Building a superpotential for a sum of two powers in two dimensions, one function at a time

In the continuum in two dimensions, H = −∇² + V(r) (ħ = 1, mass ½), with V(r) = r² + √r. Bound the lowest level E with m = 0 and with |m| = 1 by factorizing H. Errors are relative to the kinetic energy.

Bounds are rounded outwards (lower ones down, upper ones up). Errors come from the printed numbers, unless stated otherwise.

For m = 0 and any φ(r), let A = d/dr − 1/(2r) + φ. On reduced radial functions H = A†A + L, where L = V + φ′ + φ/r − φ², so E ≥ inf L (Barta), as A†A ≥ 0. If the solution of Au = 0 has a finite norm and energy, it gives the upper bound ⟨L⟩. Maximizing inf L is a convex problem. Of 34 candidate terms, each step adds the one that does best and can be rounded and proved in interval arithmetic, with near ties going to the shorter formula. A few of the others, picked by rank, are compared with it, using unrounded and uncertified optima. The tables give each step's bounds, L at a few radii, and the time to round and prove the lower bound. Errors are measured from the middle of the node count's interval.

1. Alone, r/√(4 + r²) leaves an error of 23%. Using r/(4 + r²) instead would make it 1.2 times as large, and using r e^(−0.25r²) instead would make it 1.5 times as large. With φ = 2.64r/√(4 + r²), L = √r + r² + 5.28/√(4 + r²) − 6.9696r²/(4 + r²) − 2.64r²/(4 + r²)^(3/2) ≥ 2.64, tightest at r ≈ 0 and 1.3. Here u = √r exp(−2.64√(4 + r²)).
2. Adding e^(−5r) removes 51% of the error. That gain would be about as large with r e^(−5r), 95% with r^(1/4) and under 1% with 1/r. With φ = 2.4r/√(4 + r²) + 0.03e^(−5r), L = √r + r² + 4.8/√(4 + r²) − 5.76r²/(4 + r²) − 2.4r²/(4 + r²)^(3/2) + 0.03e^(−5r)/r − 0.15e^(−5r) − 0.144r e^(−5r)/√(4 + r²) − 0.0009e^(−10r) ≥ 2.77, tightest at r ≈ 0.13 and 1.0. Here u = √r exp(0.006e^(−5r) − 2.4√(4 + r²)).
3. Adding r e^(−0.25r²) removes 40% of the error. That gain would be 89% as large with r, under 1% with √r and under 1% with a constant. With φ = 3.3r/√(4 + r²) + 0.07e^(−5r) − 0.44r e^(−0.25r²), φ′ = 13.2/(4 + r²)^(3/2) − 0.35e^(−5r) + 0.22(r² − 2)e^(−0.25r²) and L ≥ 2.819, tightest at r ≈ 0.19 and 1.3.
4. Adding √(0.2 + r) removes 97% of the error. That gain would be 99.6% as large with a constant. With φ = 3.562r/√(4 + r²) − 0.042e^(−5r) − 0.7353r e^(−0.25r²) + 0.0972√(0.2 + r), φ′ = 14.248/(4 + r²)^(3/2) + 0.21e^(−5r) + 0.36765(r² − 2)e^(−0.25r²) + 0.0486/√(0.2 + r) and L ≥ 2.8909, tightest at r ≈ 0.052, 0.34, 0.86 and 1.7.

A validated node count gives 2.8928317 < E < 2.8928318, with a kinetic energy near 1.12.
step | lower | error | upper | error | L(0.07) | L(0.38) | L(0.78) | L(1.3) | L(2) | time
1 | 2.64 | 23% | 2.9001 | 0.65% | 2.90 | 3.07 | 2.87 | 2.64 | 3.33 | 20 ms
2 | 2.77 | 11% | 2.916 | 2.1% | 2.85 | 2.86 | 2.82 | 2.83 | 3.81 | 50 ms
3 | 2.819 | 6.6% | 2.8942 | 0.12% | 3.128 | 2.887 | 2.897 | 2.826 | 3.125 | 80 ms
4 | 2.8909 | 0.17% | 2.892894 | 0.0056% | 2.8915 | 2.8910 | 2.8911 | 2.8925 | 2.9057 | 0.2 s

Refitting without one term multiplies the final unrounded error by 190 (r/√(4 + r²)), 7.1 (e^(−5r)), 63 (r e^(−0.25r²)) and 39 (√(0.2 + r)). At step 3 the dual optimum (uncertified), the lowest-energy distribution that these terms can't rule out, puts probabilities 0.4744 and 0.5256 at r ≈ 0.1811 and 1.305. Its ⟨r⟩ ≈ 0.772 and ⟨V⟩ ≈ 1.71 compare with the true 0.836 and 1.78.

For |m| = 1, L = V + φ′ + 3φ/r − φ².

1. Alone, r e^(−0.2r) leaves an error of 11%. Using r/(25 + r²) instead would make it 1.1 times as large, and using r e^(−0.04r²) instead would make it 1.1 times as large. With φ = 1.4r e^(−0.2r), L = √r + r² + 5.6e^(−0.2r) − 0.28r e^(−0.2r) − 1.96r²e^(−0.4r) ≥ 4.88, tightest at r ≈ 1.4.
2. Adding r e^(−0.25r²) removes 91% of the error. That gain would be 99.7% as large with r/(4 + r²). With φ = 1.87r e^(−0.2r) − 0.55r e^(−0.25r²), L = √r + r² + 7.48e^(−0.2r) − 0.374r e^(−0.2r) − 3.4969r²e^(−0.4r) − 2.2e^(−0.25r²) + 0.275r²e^(−0.25r²) + 2.057r²e^(−0.05r(4 + 5r)) − 0.3025r²e^(−0.5r²) ≥ 5.102, tightest at r ≈ 1.0 and 2.0.
3. Adding r/(1 + r²) removes 29% of the error. That gain would be 90% as large with r. With φ = 1.85r e^(−0.2r) − 0.48r e^(−0.25r²) − 0.093r/(1 + r²), φ′ = 0.37(5 − r)e^(−0.2r) + 0.24(r² − 2)e^(−0.25r²) + 0.093(1 + r)(r − 1)/(1 + r²)² and L ≥ 5.108, tightest at r ≈ 0, 0.90 and 1.9.

A validated node count gives 5.1226 < E < 5.1227, with a kinetic energy near 2.14.
step | lower | error | upper | error | L(0.3) | L(0.79) | L(1.2) | L(1.8) | L(3) | time
1 | 4.88 | 11% | u ∉ L² | – | 5.68 | 5.21 | 4.93 | 5.05 | 8.03 | 10 ms
2 | 5.102 | 0.96% | u ∉ L² | – | 5.315 | 5.121 | 5.105 | 5.108 | 5.812 | 50 ms
3 | 5.108 | 0.68% | u ∉ L² | – | 5.192 | 5.111 | 5.115 | 5.110 | 5.974 | 0.1 s

At step 2 the dual optimum (uncertified), the lowest-energy distribution that these terms can't rule out, puts probabilities 0.744 and 0.256 at r ≈ 1.04 and 2.02. Its ⟨r⟩ ≈ 1.29 and ⟨V⟩ ≈ 2.97 compare with the true 1.28 and 2.98.